Temple and Schur bounds for Fe₃ as a sulfide-bridged triangle

All 3 sites are Fe³⁺ (s = 5/2). H = Σ J Sᵢ·Sⱼ over 3 bonds (model values, cm⁻¹):
J = 230 on 2–3
J = 220 on 1–2
J = 180 on 1–3
Bound E(S), the lowest energy of total spin S, and find the ground state's spin.

Bounds are rounded outwards (lower ones down, upper ones up), and the squared elements w and the terms of Schur's sum are rounded up. Errors and differences come from the printed numbers.

With S(…) summing spins, H is H₀ = 180 S₁·S₃ + 220 S(1,3)·S₂ plus V = 10 S₂·S₃. If S(1,3) has spin a, H₀ has Kambe's levels ε = −20 a(a+1) + 110 S(S+1) − 2537.5. Also 10 S₂·S₃ ≥ −10×(5/2)×(5/2 + 1) = −87.5.

By Weyl, a sector's nth level is at least its nth ε − 87.5; ρ is this bound for n = 2. Its first Kambe state has ⟨H⟩ = η ≥ E, where each bond of V adds J × projection factors × the dot product of the groups it joins. V's squared elements w to other states follow from 6j symbols, and only nonzero ones are listed. Temple gives E ≥ η − Σw/(ρ − η) if η < ρ. The Schur complement gives E ≥ L if L < ρ and Σ w/(ε − 87.5 − L) ≤ η − L.

S = 3/2, 4 multiplets: a = 4 at ε = −2525, 3 at −2365, 2 at −2245, 1 at −2165.
  η = −2525 + 10×(1/2)×(−25/2) = −2587.5, and ρ = −2452.5.
  To a = 3 at −2365: w = 10²×75/28 < 267.9
  Temple: E ≥ −2587.5 − 267.9/135 ≥ −2589.49.
  Schur: L = −2589.46 works, as 267.9/136.96 ≤ 1.957 ≤ 1.96.

S = 1/2, 2 multiplets: a = 3 at ε = −2695, 2 at −2575.
  η = −2695 + 10×(1/2)×(−10) = −2745, and ρ = −2662.5.
  To a = 2 at −2575: w = 10²×27/16 = 168.75
  Temple: E ≥ −2745 − 168.75/82.5 ≥ −2747.05.
  Schur: L = −2747 works, as 168.75/84.5 ≤ 1.998 ≤ 2.

Diagonalization certifies −2588.99200 ≤ E(3/2) ≤ −2588.99199. Errors from that upper end, relative to η − E ≈ −2587.5 + 2588.99199 = 1.49199, with Schur and Ritz keeping the lowest Kambe states exactly:
  Weyl: ≥ −2612.5 (1576%)
  Temple: ≥ −2589.49 (33%)
  1 state: ≥ −2589.46 (31%), ≤ −2587.5 (100%)
  2 states: ≥ −2588.9957 (0.25%), ≤ −2588.975 (1.1%)
  3 states: ≥ −2588.99202 (<0.01%), ≤ −2588.99189 (<0.01%)
Second-order perturbation theory, −2587.5 − 267.9/160 ≈ −2589.17, is too low by 12% of η − E.

For other spins Weyl gives E(5/2) ≥ −2262.5 from a = 5, E(7/2) ≥ −1492.5 from a = 5, E(9/2) ≥ −502.5 from a = 5, and no less for the rest. So S = 1/2 is lowest, by between −2588.992 + 2745 = 156.008 and −2588.99199 + 2747 = 158.00801 cm⁻¹.